Is there a gap in a weighted Motzkin chain?

Each site of an infinite chain has the states |0⟩, |u⟩, |d⟩, and H = Σhᵢ, where hᵢ acts on 2 consecutive sites as P₁ + P₂ + P₃ + P₄, with orthogonal projectors on
P₁: |0u⟩ − 2|u0⟩
P₂: |d0⟩ − 4|0d⟩
P₃: 2|00⟩ − |ud⟩
P₄: |du⟩
Bound Δ, the infimum of the positive spectrum over all finite defects and domain walls between zero-energy states.

All bounds are rounded outwards (lower ones down, upper ones up). The percentage width comes from the printed bounds, as does the percentage after “at least”, which is rounded down.

The moves conserve the count N(u) − N(d). Up to period 3, the repeating patterns on which no term acts are u and d.

Upper bounds. H maps a finite defect in such patterns only to other shapes and positions of it, and any positive level among these is at least Δ (z is the Bloch phase per step, tried at ±1). A search of hundreds of defects for low levels gave these examples:
- …ddd uuu… cannot move. On it H = 1.
- …ddd 0 ddd… only hops, in steps of 1. On it 17H = 17 − 4z − 4z⁻¹. At z = 1 this is 9/17.
- …uuu 0 uuu… only hops, in steps of 1. On it 5H = 5 − 2z − 2z⁻¹. At z = 1 this is 1/5.
- …uuu ddd… reaches more than 1000 shapes. Keeping 3, 10, 40, 200, 1000 of them, always adding the narrowest neighbour (widths up to 3, 4, 5, 6, 8), and minimizing ⟨H²⟩/⟨H⟩, which ignores zero modes, gives Δ ≤ 0.146, 0.1316, 0.13103, 0.13101, 0.13101.

On 3 sites, h₁+h₂ splits the strings on which it acts into connected classes:
000 0ud u0d ud0: [[136,−34,0,−34], [−34,34,−34,0], [0,−34,148,−20], [−34,0,−20,22]]/85, characteristic polynomial 2125x⁴ − 8500x³ + 9680x² − 2360x + 16, eigenvalues 0.00698, 0.323, 1.68, 1.99
00u 0u0 u00 uud udu: [[5,−2,0,0,−2], [−2,5,−2,0,0], [0,−2,8,−2,0], [0,0,−2,1,0], [−2,0,0,0,6]]/5, characteristic polynomial (x − 1)(625x⁴ − 2500x³ + 3025x² − 1050x + 64), eigenvalues 0.0769, 0.445, 1, 1.55, …
00d 0d0 udd d00 dud: [[148,−20,−34,0,0], [−20,85,0,−20,0], [−34,0,17,0,0], [0,−20,0,73,−34], [0,0,0,−34,102]]/85, characteristic polynomial (x − 1)(7225x⁴ − 28900x³ + 35725x² − 13650x + 1024), eigenvalues 0.0984, 0.508, 1, 1.49, …
0uu u0u uu0: [[1,−2,0], [−2,5,−2], [0,−2,4]]/5, eigenvalues 0, 3/5, 7/5
0du d0u du0: [[165,−20,0], [−20,22,−34], [0,−34,153]]/85, characteristic polynomial (x − 2)(85x² − 170x + 21), eigenvalues (85 − 8√85)/85, (85 + 8√85)/85, 2
0dd d0d dd0: [[16,−4,0], [−4,17,−4], [0,−4,1]]/17, eigenvalues 0, 13/17, 21/17
duu (and 1 more with this spectrum): 1

Lower bounds. Let εₘ be the least nonzero level of m consecutive terms with open ends. Terms more than 1 apart commute, so their products are ≥ 0, and ‖h‖ ≤ 1. Squaring the block and adding its translates, as Knabe did, then gives Δ ≥ (mεₘ − 1)/(m − 1), which no length below makes positive. More flexibly, a semidefinite program makes Σᵢⱼhᵢhⱼ/(m − |i − j|) − γΣhᵢ/m + Y⊗1 − 1⊗Y ≥ 0 on the block, where Y acts on the excited states of m − 1 terms, within each class of strings that they connect. Over all translates Y cancels and only distant products are missing, so H² ≥ γH and Δ ≥ γ.
m | largest matrix | εₘ ≥ | in the class of | unknowns in Y | γ | seconds
2 | 5 | 0.00697 | 000 | 4 | fails (≈ −0.78) | 0.02
3 | 12 | 0.0562 | 000u | 54 | 0.0664 | 0.05
4 | 30 | 0.0747 | 000uu | 371 | 0.1241 | 0.3
5 | 76 | 0.0825 | 000uuu | 2625 | 0.13022 | 7
6 | 196 | 0.0851 | 000uuuu | – | not run | 0.2

What mattered at m = 4. Each version of that inequality is limited by a worst block state (uncertified), whose products at distance 0, 1, … add up to about the best γ, in units of its energy. With Y = 0 it has <1, 3, 52, 45% of its energy on successive terms, whereas Y forces equal shares.
version | % of its energy in the leading parts of h | products by distance | γ
Y = 0 | P₁: 58, P₃: 42, the rest: <1 | 1.000, −1.253, 0.060, 0.003 | none
no products beyond distance 1 | P₃: 46, P₂: 30, P₁: 24, the rest: <1 | 1.000, −1.232 | none
full | P₃: 60, P₂: 21, P₁: 17, P₄: 2 | 1.000, −1.139, 0.256, 0.007 | 0.1241

So 0.13022 ≤ Δ ≤ 0.13101, a width of 0.60% of the upper bound. The level ε₆ ≤ 0.0852, with ≈0, <1, 1, 5, 52, 42% of its energy on successive terms, lies at least 34% below Δ: the ends put it inside the bulk gap.